A copper complex with 17 nuclei, in a field

An electron spin 1/2 has H = 200 Sᶻ + Σ A S·I (model values, MHz) with 1 × ⁶³Cu (I = 3/2, A = 40), 8 × ¹H (I = 1/2, A = 30) and 8 × ³⁵Cl (I = 3/2, A = −5). Bound the lowest energy E at M = Sᶻ + Σ Iᶻ = −7, 0 and 5.

Bounds are rounded outwards (lower ones down, upper ones up), and the pieces' minima and the coefficients in Hψ/ψ are rounded down. Gains and percentages come from the printed bounds.

A star of bonds has no sign problem, so by Perron–Frobenius each group's total spin K is maximal in the lowest state, K = (3/2, 4, 12). Give each a piece A S·K + βSᶻ − μm, with m = Sᶻ + Kᶻ. These sum to H − μM if Σβ = 200 + 2μ, and then E ≥ μM + the sum of their minima. Their lower Breit–Rabi levels are −A/4 − μm − ½√(A²(K+½)² + 2Aβm + β²), or AK/2 ± β/2 − μm in the stretched states m = ±(K+½). With μ = 0, β = (115, 85, 0) gives E ≥ −94.890 − 111.544 − 30.000 = −236.434 at every M.

Barta's bound is E ≥ min Hψ/ψ for any ψ > 0, with the off-diagonal elements made negative. View a group as 2K qubits with n up, and take ψ = Π zⁿ. To the diagonal energy, flip-flops add −Σ|A|z(2K − n)/2 with the electron up, and −Σ|A|n/(2z) with it down.

M = −7. The basis state Sᶻ = −1/2, Kᶻ = (3/2, 4, −12) gives E ≤ −(200 + 40×3/2 + 30×4 + 5×12)/2 = −220. With μ = −7 the minima are:
  A = 40, β = 132, at m = 1: −10 + 7 − ½√(80² + 10560 + 132²) ≥ −95.715
  A = 30, β = 105, at m = 7/2: −7.5 + 24.5 − ½√(135² + 22050 + 105²) ≥ −96.248
  A = −5, β = −51, at m = −25/2 (stretched): −30 + 25.5 − 87.5 ≥ −92.000
So E ≥ −95.715 − 96.248 − 92.000 + 49 = −234.963. With z = (1.8, 1.8, 0.097), Hψ/ψ is at least:
  electron up, Σn = 10: −289.82 + 56n₁ + 42n₂ − 2.258n₃, least at (0, 0, 10): −312.4
  electron down, Σn = 11: −40 − 31.112n₁ − 23.334n₂ − 23.274n₃, least at (3, 8, 0): −320.008
So E ≥ −320.008 by Barta. Diagonalizing 71 states certifies [−227.1697, −227.1696], with ⟨Kᶻ⟩ ≈ (1.49, 3.98, −11.98).

M = 0. The basis state Sᶻ = −1/2, Kᶻ = (3/2, 4, −5) gives E ≤ −(200 + 40×3/2 + 30×4 + 5×5)/2 = −202.5. With μ = 1.6 the minima are:
  A = 40, β = 84, at m = 1: −10 − 1.6 − ½√(80² + 6720 + 84²) ≥ −82.622
  A = 30, β = 47, at m = 7/2: −7.5 − 5.6 − ½√(135² + 9870 + 47²) ≥ −100.141
  A = −5, β = 72.2, at m = −11/2: 1.25 + 8.8 − ½√(62.5² + 3971 + 72.2²) ≥ −47.156
So E ≥ −82.622 − 100.141 − 47.156 = −229.919. With z = (1.6, 1.6, 1.6), Hψ/ψ is at least:
  electron up, Σn = 17: −344 + 52n₁ + 39n₂ + 1.5n₃, least at (0, 0, 17): −318.5
  electron down, Σn = 18: −40 − 32.5n₁ − 24.375n₂ + 0.937n₃, least at (3, 8, 7): −325.941
So E ≥ −325.941 by Barta. Diagonalizing 72 states certifies [−213.229, −213.228], with ⟨Kᶻ⟩ ≈ (1.46, 3.90, −4.89).

M = 5. The basis state Sᶻ = −1/2, Kᶻ = (3/2, 4, 0) gives E ≤ −(200 + 40×3/2 + 30×4)/2 = −190. With μ = 2 the minima are:
  A = 40, β = 74, at m = 1: −10 − 2 − ½√(80² + 5920 + 74²) ≥ −78.701
  A = 30, β = 35, at m = 7/2: −7.5 − 7 − ½√(135² + 7350 + 35²) ≥ −96.354
  A = −5, β = 95, at m = −3/2: 1.25 + 3 − ½√(62.5² + 1425 + 95²) ≥ −55.659
So E ≥ −78.701 − 96.354 − 55.659 + 10 = −220.714. With z = (1.55, 1.55, 3.81), Hψ/ψ is at least:
  electron up, Σn = 22: −467.6 + 51n₁ + 38.25n₂ + 7.025n₃, least at (0, 0, 22): −313.05
  electron down, Σn = 23: −40 − 32.904n₁ − 24.678n₂ + 1.843n₃, least at (3, 8, 12): −314.02
So E ≥ −314.02 by Barta. Diagonalizing 72 states certifies [−202.22, −202.21], with ⟨Kᶻ⟩ ≈ (1.45, 3.87, 0.14).

Each bound's distance from the upper end of E's enclosure, relative to that end's gain below the basis state. The last two bounds optimize a log ψ that is quadratic in the n's:
M | gain | pieces | Barta | quadratic, lower | quadratic, upper
−7 | 7.1696 | 109% | 1295% | −228.91 (24%) | −227.1692 (<0.01%)
0 | 10.728 | 156% | 1051% | −220.45 (67%) | −213.155 (0.68%)
5 | 12.21 | 152% | 916% | −209.89 (63%) | −202.11 (0.82%)